Adsorbed layer on the centred square lattice, with V₁, V₂, V₂′, W, ε_A and ε_B

The infinite centred square lattice consists of the integer points (x, y), of type A where x + y is even and B where it is odd, with metric R² = x² + y². Each site has an occupation n = 0 or 1, and H = Σ V nᵢnⱼ + Σ W nᵢnⱼnₖ, counting each pair once, with couplings labelled by symmetry class. A particle also costs ε_A on type A and ε_B on type B. The particles model adatoms on the top (A) and hollow (B) sites of an fcc(100) face, ignoring any lower symmetry of the substrate. W acts on every image of the right triangle (0,0), (1,0), (1,1) (2 per site).

class | R² | example | pairs per site
1 | 1 | (0,0) to (1,0), A–B | 2
2 | 2 | (0,0) to (1,1), A–A | 1
2′ | 2 | (1,0) to (0,1), B–B | 1

Bound the least energy per site E₀ at each coverage θ from 0 to 1, for (V₁, V₂, V₂′, W, ε_A, ε_B) = (8, −2, 5, −3, 8, 0), (10, 3, 4, −3, 2, 0), (8, 4, 5, 4, 0, 3), (4, 3, 3, 1, 2, 0) and (5, 5, 1, 3, 0, 5).

With spatial averages θ = ⟨n⟩, P = ⟨nᵢnⱼ⟩ and T = ⟨nᵢnⱼnₖ⟩, the energy per site is E = 2V₁P₁ + V₂P₂ + V₂′P₂′ + 2WT + (1/2)ε_A θ_A + (1/2)ε_B θ_B. An inequality that holds in every state of a small cluster can be averaged over all the cluster's symmetry images. That makes it a linear constraint on these moments in any configuration, periodic or not. Below, a, b, c, … are the values on a cluster's sites, in order, and brackets give the classes of their pairs. Coexisting domains of two structures attain the chord between their points (θ, E). Kanamori's method proves a chord to be E₀ by writing E minus the chord as a sum of nonnegative terms. Overall θ = (θ_A + θ_B)/2.

For (8, −2, 5, −3, 8, 0), E = 4θ_A + 16P₁ − 2P₂ + 5P₂′ − 6T. A search of periodic cells suggests these structures, with moments (θ_A, θ_B, P₁, P₂, P₂′, T):
I: the empty lattice; (0, 0, 0, 0, 0, 0); θ = 0, E = 0
II: particles only at (1,0), with periods (2,0), (0,2) (4-site √2×√2 cell); (0, 1/2, 0, 0, 0, 0); θ = 1/4, E = 0
III: particles on type A and vacancies on type B; (1, 0, 0, 1, 0, 0); θ = 1/2, E = 2
IV: vacancies only at (1,0), with periods (2,0), (0,2) (4-site √2×√2 cell); (1, 1/2, 1/2, 1, 0, 1/2); θ = 3/4, E = 7
V: the full lattice; (1, 1, 1, 1, 1, 1); θ = 1, E = 17

On the pair a (0,0), b (1,1) [types AA; in class 2], L₁ = ⟨a(1−b)⟩ = θ_A − P₂ ≥ 0.
On the right triangle a (0,0), b (1,0), c (1,1) [types ABA; ab, bc in class 1; abc in T], ⟨ab(1−c) + bc(1−a)⟩ = 2P₁ − 2T, so L₂ = P₁ − T ≥ 0.
Chord I–II is exact, as E = 2L₁ + 6L₂ + 2θ_A + 10P₁ + 5P₂′ ≥ 0.
On (0,0), (1,0), (0,1) [types ABB; ab, ac in class 1; bc in 2′], the integer N = a+b+c has ⟨N⟩ = θ_A + 2θ_B and ⟨N²⟩ = θ_A + 2θ_B + 4P₁ + 2P₂′, so (N−1)(N−2) ≥ 0 gives L₃ = 1 − θ_A − 2θ_B + 2P₁ + P₂′ ≥ 0.
Chord II–III is exact, as E − (8θ − 2) = 2L₁ + 6L₂ + 2L₃ + 6P₁ + 3P₂′ ≥ 0.
Chord III–IV is exact, as E − (20θ − 8) = 6L₂ + 5L₃ + (1 − θ_A) + 2(1 − P₂) ≥ 0.
On (0,0), (1,0) [types AB; in class 1], L₄ = ⟨(1−a)(1−b)⟩ = 1 − θ_A − θ_B + P₁ ≥ 0.
On (1,0), (0,1) [types BB; in class 2′], L₅ = ⟨(1−a)(1−b)⟩ = 1 − 2θ_B + P₂′ ≥ 0.
Chord IV–V is exact, as E − (40θ − 23) = 6L₂ + 10L₄ + 5L₅ + 6(1 − θ_A) + 2(1 − P₂) ≥ 0.

So at chemical potential μ the ground state has θ = 1/4 for 0 < μ < 8, θ = 1/2 for 8 < μ < 20 and θ = 3/4 for 20 < μ < 40. A linear program at fixed θ also bounds E₀, starting from the range that the one-site moments leave each term alone (Fréchet's inequalities). The table gives its bound at the θ of II, III and IV as larger clusters are admitted, and the worst gap there, relative to the 133/32 by which IV beats a random arrangement with the same θ, which has E = 357/32.

θ | 1/4 | 1/2 | 3/4 | gap
each term alone (Fréchet) | −1 | −2 | 7 | 96%
plus L on ≤ 3 sites | 0 | 2 | 7 | 0

For (10, 3, 4, −3, 2, 0), E = θ_A + 20P₁ + 3P₂ + 4P₂′ − 6T. The candidates are:
I: θ = 0, E = 0
II: θ = 1/4, E = 0
VI: vacancies on type A and particles on type B; (0, 1, 0, 0, 1, 0); θ = 1/2, E = 4
IV: θ = 3/4, E = 11
V: θ = 1, E = 22

Chord I–II is exact, as E = 6L₂ + θ_A + 14P₁ + 3P₂ + 4P₂′ ≥ 0.
On the square a (0,0), b (1,0), c (0,1), d (1,1) [types ABBA; ab, ac, bd, cd in 1; ad in 2; bc in 2′], N = a+b+c+d has ⟨N⟩ = 2θ_A + 2θ_B and ⟨N²⟩ = 2θ_A + 2θ_B + 8P₁ + 2P₂ + 2P₂′, so (N−1)(N−2) ≥ 0 gives L₆ = 1 − 2θ_A − 2θ_B + 4P₁ + P₂ + P₂′ ≥ 0.
Chord II–VI is exact, as E − (16θ − 4) = 6L₂ + L₃ + 3L₆ ≥ 0.
On (0,0), (1,0), (1,1) [types ABA; ab, bc in 1; ac in 2; abc in T], L₇ = ⟨(1−a)(1−b)(1−c)⟩ = 1 − 2θ_A − θ_B + 2P₁ + P₂ − T ≥ 0.
Chord VI–IV is exact, as E − (28θ − 10) = 3L₁ + 4L₃ + 6L₇ ≥ 0.
Chord IV–V is exact, as E − (44θ − 22) = 8L₄ + 4L₅ + 6L₇ + (1 − θ_A) + 3(1 − P₂) ≥ 0.
So θ = 1/4 for 0 < μ < 16, θ = 1/2 for 16 < μ < 28 and θ = 3/4 for 28 < μ < 44. At θ = 1/2 the linear program's bound, with Fréchet's inequalities always kept, drops from 4 to 15/4 without L₃. No other single L matters there.

For (8, 4, 5, 4, 0, 3), E = (3/2)θ_B + 16P₁ + 4P₂ + 5P₂′ + 8T. The candidates are:
I: θ = 0, E = 0
VII: particles only at (0,0), with periods (2,0), (0,2) (4-site √2×√2 cell); (1/2, 0, 0, 0, 0, 0); θ = 1/4, E = 0
III: θ = 1/2, E = 4
VIII: vacancies only at (0,0), with periods (2,0), (0,2) (4-site √2×√2 cell); (1/2, 1, 1/2, 0, 1, 0); θ = 3/4, E = 29/2
V: θ = 1, E = 69/2

Chord I–VII is exact, as E = (3/2)θ_B + 16P₁ + 4P₂ + 5P₂′ + 8T ≥ 0.
Chord VII–III is exact, as E − (16θ − 4) = (5/2)L₆ + (3/2)L₇ + 3P₁ + (5/2)P₂′ + (19/2)T ≥ 0.
On the sites of L₂, L₈ = ⟨b(1−a)(1−c)⟩ = θ_B − 2P₁ + T ≥ 0.
On the sites of L₇, ⟨a(1−b)(1−c) + c(1−a)(1−b)⟩ = 2θ_A − 2P₁ − 2P₂ + 2T, so L₉ = θ_A − P₁ − P₂ + T ≥ 0.
On the sites of L₆, N = a+b+c+d has ⟨N⟩ = 2θ_A + 2θ_B and ⟨N²⟩ = 2θ_A + 2θ_B + 8P₁ + 2P₂ + 2P₂′, so (N−2)(N−3) ≥ 0 gives L₁₀ = 3 − 4θ_A − 4θ_B + 4P₁ + P₂ + P₂′ ≥ 0.
Chord III–VIII is exact, as E − (42θ − 17) = 2L₄ + (5/2)L₈ + L₉ + 5L₁₀ + (9/2)T ≥ 0.
Chord VIII–V is exact, as E − (80θ − 91/2) = 32L₄ + 5L₅ + 4L₇ + 12L₈ + (9/2)(1 − θ_B) ≥ 0.
So θ = 1/4 for 0 < μ < 16, θ = 1/2 for 16 < μ < 42 and θ = 3/4 for 42 < μ < 80.

For (4, 3, 3, 1, 2, 0), E = θ_A + 8P₁ + 3P₂ + 3P₂′ + 2T. The candidates are:
I: θ = 0, E = 0
II: θ = 1/4, E = 0
IX: particles only where x ≡ 0 mod 2 (4-site √2×√2 cell); (1/2, 1/2, 1/4, 0, 0, 0); θ = 1/2, E = 5/2
VIII: θ = 3/4, E = 15/2
V: θ = 1, E = 17

Chord I–II is exact, as E = θ_A + 8P₁ + 3P₂ + 3P₂′ + 2T ≥ 0.
Chord II–IX is exact, as E − (10θ − 5/2) = (1/2)L₅ + 2L₆ + P₂ + (1/2)P₂′ + 2T ≥ 0.
Chord IX–VIII is exact, as E − (20θ − 15/2) = (3/4)L₅ + (1/2)L₈ + (9/4)L₁₀ + (3/4)P₂ + (3/2)T ≥ 0.
Chord VIII–V is exact, as E − (38θ − 21) = 12L₄ + 3L₅ + 3L₇ + 5L₈ + 3(1 − θ_B) ≥ 0.
So θ = 1/4 for 0 < μ < 10, θ = 1/2 for 10 < μ < 20 and θ = 3/4 for 20 < μ < 38.

For (5, 5, 1, 3, 0, 5), E = (5/2)θ_B + 10P₁ + 5P₂ + P₂′ + 6T. The candidates are:
I: θ = 0, E = 0
VII: θ = 1/4, E = 0
VI: θ = 1/2, E = 7/2
VIII: θ = 3/4, E = 17/2
V: θ = 1, E = 49/2

Chord I–VII is exact, as E = (5/2)θ_B + 10P₁ + 5P₂ + P₂′ + 6T ≥ 0.
Chord VII–VI is exact, as E − (14θ − 7/2) = L₆ + (5/2)L₇ + P₁ + (3/2)P₂ + (17/2)T ≥ 0.
Chord VI–VIII is exact, as E − (20θ − 13/2) = (5/2)L₇ + (5/4)L₁₀ + (5/4)P₂ + (1/4)(1 − P₂′) + (17/2)T ≥ 0.
Chord VIII–V is exact, as E − (64θ − 79/2) = 22L₄ + L₅ + 5L₇ + 11L₈ + (23/2)(1 − θ_B) ≥ 0.
So θ = 1/4 for 0 < μ < 14, θ = 1/2 for 14 < μ < 20 and θ = 3/4 for 20 < μ < 64.

The searches whose results were kept took 0.06 s, with candidate clusters and inequalities already listed.